Do the charges −1, −1.1 and 1.1 bind at masses 1, 1 and 1/4?

In the 3D continuum (ħ = 1), three particles with masses 1, 1 and 1/4 and charges −1, −1.1 and 1.1 have
H = p₁²/2 + p₂²/2 + 2p₃² + 1.1/r₁₂ − 1.1/r₁₃ − 1.21/r₂₃.
E is the bottom of the spectrum at zero total momentum, with no exchange symmetry imposed.

Final and intermediate bounds are rounded outwards (lower ones down, upper ones up), with their coefficients rounded in the safe direction and the limit on ε down. Percentages come from the printed numbers.

1. The threshold. The atom 13 has reduced mass 0.2 and energy −0.121 and the atom 23 has reduced mass 0.2 and energy −0.14641, so binding means E < −0.14641.

2. One exponential. Any state's mean energy bounds E from above. Put r₁₂ = x + y, r₁₃ = x + z, r₂₃ = y + z, with volume r₁₂r₁₃r₂₃ dx dy dz. For the weight exp(−αx − βy − γz), let Π = αβγ. In units of 1/Π³, the overlap (the integral of 1) is 2(α + β + γ)(αβ + αγ + βγ) − 4Π, and the integral of 1/r₁₂ is 2α²β² + (α + β + γ)Π. By parts, ψ = e^(−F) has ⟨p²⟩ = ⟨∇²F⟩/2. Between two exponentials with exponents a, b and a′, b′ at a particle, its p² gives (a + b)(a′ + b′) − (ab′ + a′b)(1 − cos θ), with θ the angle there, and the integral of 1 − cos θ₁ is 4α²(β + γ). Take ψ = exp(−r₁₂/2 − 13r₂₃/2).
ψ² has (α, β, γ) = (1, 14, 13), Π = 182 and overlap 2·28·209 − 4·182 = 10976. 1/r₁₂ gives 2·14² + 5096 = 5488, 1/r₁₃ gives 2·13² + 5096 = 5434 and 1/r₂₃ gives 2·182² + 5096 = 71344.
Then p₁² gives (1/2)·5488 = 2744, p₂² gives (1/2)·5488 + (13/2)·71344 = 466480 and p₃² gives (13/2)·71344 = 463736. The kinetic energy is (1/2)·2744 + (1/2)·466480 + 2·463736 = 1162084 and the net attraction is −1.1·5488 + 1.1·5434 + 1.21·71344 = 86266.84.
Multiplying the exponents by λ gives ⟨H⟩ ≤ 105.875λ² − 7.85958λ. At λ ≈ 0.03712, E ≤ −7.85958²/(4·105.875) ≤ −0.14586. That is 0.38% above −0.14641.

3. Two exponentials. Take ψ = φ + 0.8χ, with φ = exp(−11r₁₃ − 5r₂₃) and χ = exp(−r₁₂ − r₁₃ − 11r₂₃).
φ² has (α, β, γ) = (22, 10, 32), Π = 7040 and overlap 2·64·1244 − 4·7040 = 131072. 1/r₁₂ gives 2·220² + 450560 = 547360, 1/r₁₃ gives 2·704² + 450560 = 1441792 and 1/r₂₃ gives 2·320² + 450560 = 655360.
Then p₁² gives 11·1441792 = 15859712, p₂² gives 5·655360 = 3276800 and p₃² gives 11·1441792 + 5·655360 = 19136512. The kinetic energy is (1/2)·15859712 + (1/2)·3276800 + 2·19136512 = 47841280 and the net attraction is −1.1·547360 + 1.1·1441792 + 1.21·655360 = 1776860.8.
φχ has (α, β, γ) = (13, 17, 28), Π = 6188 and overlap 2·58·1061 − 4·6188 = 98324. 1/r₁₂ gives 2·221² + 358904 = 456586, 1/r₁₃ gives 2·364² + 358904 = 623896 and 1/r₂₃ gives 2·476² + 358904 = 812056. The three 1 − cos θ give 30420, 47396 and 94080.
Then p₁² gives 22·98324 − 11·30420 = 1828508, p₂² gives 60·98324 − 5·47396 = 5662460 and p₃² gives 192·98324 − 126·94080 = 7024128. The kinetic energy is (1/2)·1828508 + (1/2)·5662460 + 2·7024128 = 17793740 and the net attraction is −1.1·456586 + 1.1·623896 + 1.21·812056 = 1166628.76.
χ² has (α, β, γ) = (4, 24, 24), Π = 2304 and overlap 2·52·768 − 4·2304 = 70656. 1/r₁₂ gives 2·96² + 119808 = 138240, 1/r₁₃ gives 2·96² + 119808 = 138240 and 1/r₂₃ gives 2·576² + 119808 = 783360.
Then p₁² gives 138240 + 138240 = 276480, p₂² gives 138240 + 11·783360 = 8755200 and p₃² gives 138240 + 11·783360 = 8755200. The kinetic energy is (1/2)·276480 + (1/2)·8755200 + 2·8755200 = 22026240 and the net attraction is −1.1·138240 + 1.1·138240 + 1.21·783360 = 947865.6.
Relative to φ², the other two have the weights 1.6·(1760/1547)³ ≈ 2.356064 and 0.64·(55/18)³ ≈ 18.25789. The sums are about 1652760 for the norm, 491917000 for the kinetic energy and 21831500 for the attraction.
Multiplying the exponents by λ gives ⟨H⟩ ≤ 297.634λ² − 13.2091λ. At λ ≈ 0.02219, E ≤ −13.2091²/(4·297.634) ≤ −0.14655.

Result: E ≤ −0.14655. The system is bound by at least 0.14655 − 0.14641 = 0.00014, or about 0.096% of the atom's binding energy, which step 2's state missed. A large basis gives −0.15038 (uncertified), so the proof finds about 3.5% of the binding.
Step 3's state has ⟨1/r₁₂⟩ ≤ 0.0557, ⟨1/r₁₃⟩ ≈ 0.0730 and ⟨1/r₂₃⟩ ≈ 0.227. So it stays below −0.14641 while the coefficient of 1/r₁₂ is under 1.1 + 0.00014/0.0557 ≥ 1.1025.

Second case. Three particles with masses 1, 1 and 1/4 and charges −1, −1 and 1.2 have
H = p₁²/2 + p₂²/2 + 2p₃² + 1/r₁₂ − 1.2/r₁₃ − 1.2/r₂₃.

1. The threshold. The atom 13 has reduced mass 0.2 and energy −0.144, so binding means E < −0.144. Far away, particle 2 feels −1/(5r), which guarantees some binding but not how much.

2. One exponential. Take ψ = exp(−r₁₂/2 − 7r₁₃/2 − 7r₂₃/2).
ψ² has (α, β, γ) = (8, 8, 14), Π = 896 and overlap 2·30·288 − 4·896 = 13696. 1/r₁₂ gives 2·64² + 26880 = 35072, 1/r₁₃ gives 2·112² + 26880 = 51968 and 1/r₂₃ gives 2·112² + 26880 = 51968.
Then p₁² gives (1/2)·35072 + (7/2)·51968 = 199424, p₂² gives (1/2)·35072 + (7/2)·51968 = 199424 and p₃² gives (7/2)·51968 + (7/2)·51968 = 363776. The kinetic energy is (1/2)·199424 + (1/2)·199424 + 2·363776 = 926976 and the net attraction is −35072 + 1.2·51968 + 1.2·51968 = 89651.2.
Multiplying the exponents by λ gives ⟨H⟩ ≤ 67.6823λ² − 6.54579λ. At λ ≈ 0.04836, E ≤ −6.54579²/(4·67.6823) ≤ −0.15826. That is 9.9% below −0.144.

3. Two exponentials. Take ψ = φ + χ, with φ = exp(−r₁₂ − 7r₁₃ − 2r₂₃) and χ = exp(−r₁₂ − 2r₁₃ − 7r₂₃).
φ² has (α, β, γ) = (16, 6, 18), Π = 1728 and overlap 2·40·492 − 4·1728 = 32448. 1/r₁₂ gives 2·96² + 69120 = 87552, 1/r₁₃ gives 2·288² + 69120 = 235008 and 1/r₂₃ gives 2·108² + 69120 = 92448.
Then p₁² gives 87552 + 7·235008 = 1732608, p₂² gives 87552 + 2·92448 = 272448 and p₃² gives 7·235008 + 2·92448 = 1829952. The kinetic energy is (1/2)·1732608 + (1/2)·272448 + 2·1829952 = 4662432 and the net attraction is −87552 + 1.2·235008 + 1.2·92448 = 305395.2.
φχ has (α, β, γ) = (11, 11, 18), Π = 2178 and overlap 2·40·517 − 4·2178 = 32648. 1/r₁₂ gives 2·121² + 87120 = 116402, 1/r₁₃ gives 2·198² + 87120 = 165528 and 1/r₂₃ gives 2·198² + 87120 = 165528. The three 1 − cos θ give 14036, 14036 and 28512.
Then p₁² gives 24·32648 − 9·14036 = 657228, p₂² gives 24·32648 − 9·14036 = 657228 and p₃² gives 81·32648 − 53·28512 = 1133352. The kinetic energy is (1/2)·657228 + (1/2)·657228 + 2·1133352 = 2923932 and the net attraction is −116402 + 1.2·165528 + 1.2·165528 = 280865.2.
χ² mirrors φ², so φχ counts with the relative weight (96/121)³ ≈ 0.4994104. The sums are about 48752.75 for the norm, 6122674 for the kinetic energy and 445662.2 for the attraction.
Multiplying the exponents by λ gives ⟨H⟩ ≤ 125.587λ² − 9.14127λ. At λ ≈ 0.03639, E ≤ −9.14127²/(4·125.587) ≤ −0.16634.

Result: E ≤ −0.16634. The system is bound by at least 0.16634 − 0.144 = 0.02234, or about 15.5% of the atom's binding energy. A large basis gives −0.17411 (uncertified), so the proof finds about 74% of the binding.
Step 3's state has ⟨1/r₁₂⟩ ≤ 0.109, ⟨1/r₁₃⟩ ≈ 0.184 and ⟨1/r₂₃⟩ ≈ 0.184. So it stays below −0.144 while the coefficient of 1/r₁₂ is under 1 + 0.02234/0.109 ≥ 1.20. Its symmetry also makes ⟨H⟩ the same for the inverse masses 1 ± ε, whose threshold is −0.72/(5 − ε). Since 5 − 0.72/0.16634 > 0.67, those bind for all ε ≤ 0.67.